Ising model on the centred square lattice, with J₁, J₂, J₂′ and h

The infinite centred square lattice consists of the integer points (x, y), of type A where x + y is even and B where it is odd, with metric R² = x² + y². Each site has a spin σ = ±1, and H = Σ J σᵢσⱼ − Σ h σᵢ, counting each pair once, with couplings labelled by symmetry class.

class | R² | example | pairs per site
1 | 1 | (0,0) to (1,0), A–B | 2
2 | 2 | (0,0) to (1,1), A–A | 1
2′ | 2 | (1,0) to (0,1), B–B | 1

Bound the ground-state energy per site, E₀, for (J₁, J₂, J₂′, h) = (3, 3, 1, 9), (−4, 1, 1, 2), (−8, 6, 6, 1), (4, 1, 3, 11) and (5, 1, −2, 1).

With spatial averages M = ⟨σ⟩ and C = ⟨σᵢσⱼ⟩, the energy per site is E = 2J₁C₁ + J₂C₂ + J₂′C₂′ − (1/2)hM_A − (1/2)hM_B. An inequality that holds in every state of a small cluster can be averaged over all the cluster's symmetry images. That makes it a linear constraint on these moments in any configuration, periodic or not. Below, a, b, c, … are the values on a cluster's sites, in order, and brackets give the classes of their pairs. Each step adds a constraint that the last optimum violates, and minimizes E again. The steps were picked from a wider search, with the final certificate known.

For (3, 3, 1, 9), E = −(9/2)M_A − (9/2)M_B + 6C₁ + 3C₂ + C₂′. Term by term, E ≥ −19 at the moments (M_A, M_B, C₁, C₂, C₂′) = (1, 1, −1, −1, −1).
On the pair a (0,0), b (1,0) [types AB; in class 1], L₁ = ⟨(1−a)(1−b)⟩ = 1 − M_A − M_B + C₁ ≥ 0. It was −2 at the last optimum; now linear programming gives E ≥ −10 at (1, −1, −1, −1, −1).
On (0,0), (1,1) [types AA; in class 2], L₂ = ⟨(1−a)(1−b)⟩ = 1 − 2M_A + C₂ ≥ 0. It was −2, but (0, 0, −1, −1, −1) still reaches −10.
On the right triangle a (0,0), b (1,0), c (1,1) [types ABA; ab, bc in class 1; ac in 2], ⟨(a+b+c)²⟩ = 3 + 4C₁ + 2C₂ ≥ 1, as the sum is odd, so L₃ = 1 + 2C₁ + C₂ ≥ 0. It was −2; now E ≥ −17/2 at (0, 1, 0, −1, −1).
On (1,0), (0,1) [types BB; in class 2′], L₄ = ⟨(1−a)(1−b)⟩ = 1 − 2M_B + C₂′ ≥ 0. It was −2; now E ≥ −13/2 at (0, 1, 0, −1, 1).
The certificate is E + 13/2 = (5/2)L₁ + L₂ + (7/4)L₃ + L₄ + (1/4)(1 + C₂), in which no term is negative. From above, a search of periodic cells suggests σ = −1 only at (0,0), with periods (2,0), (0,2) (4-site √2×√2 cell). Per cell 4 of 8, 4 of 4 and 0 of 4 pairs are antiparallel, which matches the optimum, so E₀ = −13/2.
Relative to the ordering energy (a uniformly random configuration’s energy minus this one’s), 13/2, the gap went 192%, 54%, 54%, 31%, 0, and dropping one constraint reopens it to 69% (L₁), 31% (L₂), 54% (L₃) or 31% (L₄). For general couplings the multipliers are (h − 4J₂′)/2 on L₁, J₂′ on L₂, (4J₁ + 4J₂′ − h)/4 on L₃, J₂′ on L₄ and (4J₂ + h − 4J₁ − 8J₂′)/4 on (1 + C₂). Varying h alone, the proof holds for 8 ≤ h ≤ 16.

For (−4, 1, 1, 2), E = −M_A − M_B − 8C₁ + C₂ + C₂′. With L₁ to L₄, E ≥ −10 at (0, 0, 1, −1, −1).
On the sites of L₃, (a−b+c)² ≥ 1 gives L₅ = 1 − 2C₁ + C₂ ≥ 0. It was −2; now E ≥ −9 at (1, 0, 1, 1, −1).
On the sites of L₁, L₆ = ⟨(1−a)(1+b)⟩ = 1 − M_A + M_B − C₁ ≥ 0. It was −1; now E ≥ −8 at (1, 1, 1, 1, 1).
The certificate is E + 8 = L₄ + L₅ + L₆ + 5(1 − C₁). Take σ = +1 everywhere. Per cell 0 of 4, 0 of 2 and 0 of 2 pairs are antiparallel, which matches the optimum, so E₀ = −8.
Relative to the ordering energy, 8, the gap went 25%, 13%, 0, and dropping one constraint reopens it to 25% (L₄), 25% (L₅) or 13% (L₆). For general couplings the multipliers are (h − 2J₂′)/2 on L₂, J₂′ on L₄, (2J₂ + 2J₂′ − h)/2 on L₅, (4J₂′ − h)/2 on L₆ and (3h − 4J₁ − 4J₂ − 8J₂′)/2 on (1 − C₁). Varying h alone, the proof holds for 2 ≤ h ≤ 4.

For (−8, 6, 6, 1), E = −(1/2)M_A − (1/2)M_B − 16C₁ + 6C₂ + 6C₂′. With L₁ to L₆, E ≥ −16 at (0, 0, 1, 1, −1).
On (0,0), (1,0), (0,1) [types ABB; ab, ac in 1; bc in 2′], (b+c−a)² ≥ 1 gives L₇ = 1 − 2C₁ + C₂′ ≥ 0. It was −2; now E ≥ −12 at (0, 0, 0, −1, −1).
The certificate is E + 12 = (1/4)L₂ + (1/4)L₄ + (23/4)L₅ + (9/4)L₇ + (7/2)(1 + C₂′). Take σ = −1 only where y ≡ 0 mod 2 (4-site √2×√2 cell). Per cell 4 of 8, 4 of 4 and 4 of 4 pairs are antiparallel, which matches the optimum, so E₀ = −12.
Relative to the ordering energy, 12, the gap went 33%, 0, and dropping one constraint reopens it to 4.2% (L₂), 4.2% (L₄), 38% (L₅) or 33% (L₇). As M_A = −(1/2)L₂ + (1/2)L₅ − (1/2)L₇ + (1/2)(1 + C₂′), any configuration within ε of E₀ has −2ε ≤ M_A ≤ (1/7)ε.

For (4, 1, 3, 11), E = −(11/2)M_A − (11/2)M_B + 8C₁ + C₂ + 3C₂′. With L₁ to L₇, E ≥ −10 at (1, −1, −1, 1, −1).
On the sites of L₇, (a+b+c)² ≥ 1 gives L₈ = 1 + 2C₁ + C₂′ ≥ 0. It was −2; now E ≥ −23/3 at (1/3, 1/3, −1/3, −1/3, −1/3).
On the square a (0,0), b (1,0), c (0,1), d (1,1) [types ABBA; ab, ac, bd, cd in 1; ad in 2; bc in 2′], ⟨(a+b+c+d−1)²⟩ = 5 − 4M_A − 4M_B + 8C₁ + 2C₂ + 2C₂′ ≥ 1, so L₉ = 2 − 2M_A − 2M_B + 4C₁ + C₂ + C₂′ ≥ 0. It was −4/3; now E ≥ −15/2 at (1, 0, 0, 1, −1).
The certificate is E + 15/2 = (3/4)L₄ + 2L₉ + (3/2)(1 − M_A) + (1 − C₂) + (1/4)(1 + C₂′). Take σ = −1 only at (1,0), with periods (2,0), (0,2) (4-site √2×√2 cell). Per cell 4 of 8, 0 of 4 and 4 of 4 pairs are antiparallel, which matches the optimum, so E₀ = −15/2.
Relative to the ordering energy, 15/2, the gap went 33%, 2.2%, 0, and dropping one constraint reopens it to 2.2% (L₉). Dropping just L₄ costs nothing. The simpler choice of σ = +1 on type A and σ = −1 on type B has moments (1, −1, −1, 1, 1), so the certificate's nonzero terms are L₄ = 4 and 1 + C₂′ = 2, and it lies (3/4)·4 + (1/4)·2 = 7/2 above the lower bound.

For (5, 1, −2, 1), E = −(1/2)M_A − (1/2)M_B + 10C₁ + C₂ − 2C₂′. With L₁ to L₉, E ≥ −11 at (1, −1, −1, 1, 1).
The certificate is E + 11 = (1/2)L₁ + L₃ + (15/2)(1 + C₁) + 2(1 − C₂′). Take σ = +1 on type A and σ = −1 on type B. Per cell 4 of 4, 0 of 2 and 0 of 2 pairs are antiparallel, which matches the optimum, so E₀ = −11.
Relative to the ordering energy, 11, dropping one constraint reopens the gap to 14% (L₃). Dropping just L₁ costs nothing. For general couplings the multipliers are h/2 on L₁, 0 on L₂, J₂ on L₃, (4J₁ − 4J₂ − h)/2 on (1 + C₁) and −J₂′ on (1 − C₂′). Varying h alone, the proof holds for 0 ≤ h ≤ 16. Above 16 the structure is beaten by σ = −1 only at (0,0), with periods (2,0), (0,2) (4-site √2×√2 cell), with moments (0, 1, 0, −1, 1).

The searches whose results were kept took 0.3 s.